A correlation in the Ising ferromagnet on the CdSO₄ net

The infinite CdSO₄ net has sites A and B in each cell (x,y,z). The bonds are A–A(0,1,0), A–B, A–B(0,0,−1), B–B(1,0,0) and their translates, where a bare letter means cell 0. Each site has a spin + or −, and δᵢⱼ is 1 for equal spins and 0 otherwise. The Boltzmann weight has a factor (3/2)^δᵢⱼ for each bond. Up to a shift of the energy's zero, that is H = −ΣJσᵢσⱼ with βJ = 0.203. Bound ⟨δᵢⱼ⟩ on sites A and B, averaged over the lattice's symmetries, in any periodic Gibbs state.

Bounds are rounded outwards (lower ones down, upper ones up), and the gaps between them come from the printed numbers.

Averaging over lattice symmetries and reversing all spins keeps a state Gibbs. In a Gibbs state any finite set of free sites has Boltzmann probabilities given its boundary (the Dobrushin–Lanford–Ruelle equations), but the boundary's distribution is unknown. So any quantity's average lies between its least and greatest conditional mean, and terms that average to zero by symmetry may be added to it first. The tables give these conditional means, with one boundary state for each distinct row of means, and in each ⟨X⟩ is the wanted average.

Let site 0 = A be free, with the boundary 1 = A(0,1,0), 2 = A(0,−1,0), 3 = B, 4 = B(0,0,−1). Take X = (δ₀₃ + δ₀₄)/2.
boundary | odds +:− | X
++++ | 81:16 | 81/97
+++− | 9:4 | 1/2
+−++ | 9:4 | 9/13
X is least at +++−, so ⟨X⟩ ≥ 1/2. X is greatest at ++++, so ⟨X⟩ ≤ 81/97.

Let sites 0 = B(0,0,−1) and 1 = A be free, with the boundary 2 = A(0,0,−1), 3 = B(1,0,−1), 4 = B(−1,0,−1), 5 = A(0,1,0), 6 = A(0,−1,0), 7 = B. Take X = δ₀₁ and Y = (δ₀₂ + δ₁₇)/2. By symmetry ⟨X⟩ = ⟨Y⟩.
boundary | odds ++:+−:−+:−− | X | Y | X − (3/10)(X − Y) | X + (4/11)(X − Y)
++++++ | 729:144:144:64 | 0.7336 | 0.8076 | 0.756 | 0.7067
+++++− | 81:36:16:16 | 97/149 | 169/298 | 0.626 | 0.682
++++−+ | 81:36:16:16 | 97/149 | 107/149 | 0.671 | 0.627
++++−− | 81:81:16:36 | 117/214 | 279/428 | 0.578 | 0.508
+++−−+ | 81:81:16:36 | 117/214 | 259/428 | 0.564 | 0.525
+++−−− | 324:729:64:324 | 0.44969 | 0.73074 | 0.534 | 0.347
++−++− | 9:4:4:4 | 13/21 | 1/2 | 0.583 | 0.662
++−+−+ | 9:4:4:4 | 13/21 | 13/21 | 0.619 | 0.619
++−+−− | 9:9:4:9 | 18/31 | 18/31 | 0.581 | 0.581
++−−−+ | 9:9:4:9 | 18/31 | 1/2 | 0.556 | 0.610
+−−++− | 9:4:9:9 | 18/31 | 13/31 | 33/62 | 0.639
+−−−−+ | 4:4:4:9 | 13/21 | 8/21 | 0.548 | 0.706
X − (3/10)(X − Y) is least at +−−++−, so ⟨X⟩ ≥ 33/62. X + (4/11)(X − Y) is greatest at ++++++, so ⟨X⟩ ≤ 0.7067.

Using every such identity gives a linear program for the boundary states' probabilities. Each row below adds one set of free sites, which replaces any that it contains. Gaps are relative to |⟨δᵢⱼ⟩ − 1/2|, the distance from random states, which is 0.104 at the last row's midpoint.
region added | unknowns | ⟨δᵢⱼ⟩ ≥ | ⟨δᵢⱼ⟩ ≤ | gap | time
each single site | 5 | 0.500 | 0.836 | 323% | 0.01 s
B(0,0,−1), A | 12 | 0.532 | 0.707 | 168% | <0.01 s
A, A(0,1,0) | 26 | 0.554 | 0.679 | 120% | 0.02 s
A, B, A(0,0,1) | 52 | 0.568 | 0.663 | 91% | 0.03 s
B(0,0,−1), A, A(0,1,0) | 134 | 0.578 | 0.639 | 59% | 0.08 s
B(0,0,−1), A, B, A(0,0,1) | 206 | 0.581 | 0.635 | 52% | 0.1 s
A, B, A(0,1,0), B(0,1,0), A(0,0,1) | 750 | 0.589 | 0.619 | 29% | 2 s
A, B, A(0,1,0), B(0,1,0), A(0,0,1), A(0,1,1) | 486 | 0.589 | 0.619 | 29% | 1 s

In row 6, the range is [0.487, 0.703] from one region and its own symmetries alone, the same with identities between single sites and [0.580, 0.635] with those between pairs. With the weight (3/2)^(δᵢⱼ) changed to w^(δᵢⱼ), row 6 gives [0.532, 0.535] at w = 8/7, [0.551, 0.562] at w = 5/4, [0.605, 0.808] at w = 2 and [0.606, 0.965] at w = 3.